Is there a gap in a qubit chain with the moves 0001 ↔ 1000 and 1101 ↔ 1110?

Each site of an infinite chain has the states |0⟩, |1⟩, and H = Σhᵢ, where hᵢ acts on 4 consecutive sites as P₁ + P₂ + 2P₃, with orthogonal projectors on
P₁: 3|0001⟩ − |1000⟩
P₂: 2|1101⟩ + 3|1110⟩
P₃: the span of |0101⟩, |1001⟩
Bound Δ, the infimum of the positive spectrum over all finite defects and domain walls between zero-energy states.

All bounds are rounded outwards (lower ones down, upper ones up). The percentage width comes from the printed bounds, as does the percentage after “at least”, which is rounded down.

The moves conserve the count N(1). Up to period 3, the repeating patterns on which no term acts are 0 and 1.

Upper bounds. H maps a finite defect in such patterns only to other shapes and positions of it, and any positive level among these is at least Δ (z is the Bloch phase per step, tried at ±1). A search of hundreds of defects for low levels gave these examples:
- …000 1 000… only hops, in steps of 3. On it 10H = 10 − 3z − 3z⁻¹. At z = 1 this is 2/5.
- …111 0 111… only hops, in steps of 1. On it 13H = 13 + 6z + 6z⁻¹. At z = −1 this is 1/13.

On 5 sites, h₁+h₂ splits the strings on which it acts into connected classes:
00001 01000 (and 3 more with this spectrum): [[9,−3], [−3,1]]/10, eigenvalues 0, 1
00011 10001 11000: [[9,−3,0], [−3,10,−3], [0,−3,1]]/10, eigenvalues 0, 7/10, 13/10
00101 (and 7 more with this spectrum): 2
11011 11101 11110: [[4,6,0], [6,13,6], [0,6,9]]/13, eigenvalues 0, 7/13, 19/13

On 7 sites, h₁+h₂+h₃+h₄ has these lowest classes:
0001010 1000010 1010000: [[29,−3,0], [−3,10,−3], [0,−3,1]]/10, characteristic polynomial 100x³ − 400x² + 311x − 2, eigenvalues 0.00648, 1.05, 2.95
0001011 1000011 1010001 1011000: [[29,−3,0,0], [−3,10,−3,0], [0,−3,10,−3], [0,0,−3,1]]/10, characteristic polynomial 500x⁴ − 2500x³ + 3510x² − 1430x + 1, eigenvalues 0.000701, 0.736, 1.32, 2.95
0001101 0001110 1000101 1000110 1100001 1100010 1101000 1110000: [[157,60,−39,0,0,0,0,0], [60,207,0,−39,0,0,0,0], [−39,0,390,0,−39,0,0,0], [0,−39,0,130,0,−39,0,0], [0,0,−39,0,130,0,−39,0], [0,0,0,−39,0,130,0,−39], [0,0,0,0,−39,0,53,60], [0,0,0,0,0,−39,60,103]]/130, eigenvalues 0.00451, (10 − 3√2)/10, 0.793, 1, …
0001111 1000111 1100011 1101001 1101100 1110001 1110100 1111000: [[117,−39,0,0,0,0,0,0], [−39,130,−39,0,0,0,0,0], [0,−39,130,0,0,−39,0,0], [0,0,0,300,0,60,0,0], [0,0,0,0,40,0,60,0], [0,0,−39,60,0,220,0,−39], [0,0,0,0,60,0,130,60], [0,0,0,0,0,−39,60,103]]/130, eigenvalues 0.00454, 0.499, 0.568, 0.894, …

Lower bounds. Let εₘ be the least nonzero level of m consecutive terms with open ends. Terms more than 3 apart commute, so their products are ≥ 0, and ‖h‖ ≤ 2. Squaring the block and adding its translates, as Knabe did, then gives Δ ≥ (mεₘ − 3² × 2)/(m − 3), which no length below makes positive. More flexibly, a semidefinite program makes Σᵢⱼhᵢhⱼ/(m − |i − j|) − γΣhᵢ/m + Y⊗1 − 1⊗Y ≥ 0 on the block, where Y acts on the excited states of m − 1 terms, within each class of strings that they connect. Over all translates Y cancels and only distant products are missing, so H² ≥ γH and Δ ≥ γ.
m | largest matrix | εₘ ≥ | in the class of | unknowns in Y | γ | seconds
4 | 8 | 0.000700 | 0001011 | 62 | fails (≈ −0.61) | 0.06
5 | 16 | 0.00002 | 00010111 | 228 | fails (≈ −0.38) | 0.1
6 | 31 | 0.000700 | 000101100 | 758 | fails (≈ −0.090) | 0.4
7 | 58 | 0.000770 | 0000001011 | 2487 | 0.0769230 | 4
8 | 105 | 0.000770 | 00000010110 | – | not run | 0.2
9 | 208 | 0.000770 | 000000101100 | – | not run | 0.4

What mattered at m = 7. Each version of that inequality is limited by a worst block state (uncertified), whose products at distance 0, 1, … add up to about the best γ, in units of its energy. With Y = 0 it has ≈0, 17, 20, 11, 25, 22, 5% of its energy on successive terms (averaged over degenerate states), whereas Y forces equal shares.
version | % of its energy in the leading parts of h | products by distance | γ
Y = 0 | P₁: 43, P₂: 36, P₃: 21 | 1.212, 0.030, −0.701, −1.248, 0.004, ≈0, ≈0 | none
no products beyond distance 3 | P₂: 94, P₁: 4, P₃: 2 | 1.0256, −0.5538, −0.0158, −0.3951 | 0.0608
full | P₂: 100 | 1.0000, −0.9231, ≈0, ≈0, ≈0, ≈0, ≈0 | 0.0769230

So 0.0769230 ≤ Δ ≤ 1/13, a width of under 0.001% of the upper bound. The level ε₉ ≤ 0.000771, with 63, ≈0, 36, 1, ≈0, <1, <1, ≈0, ≈0% of its energy on successive terms, lies at least 98% below Δ: the ends put it inside the bulk gap.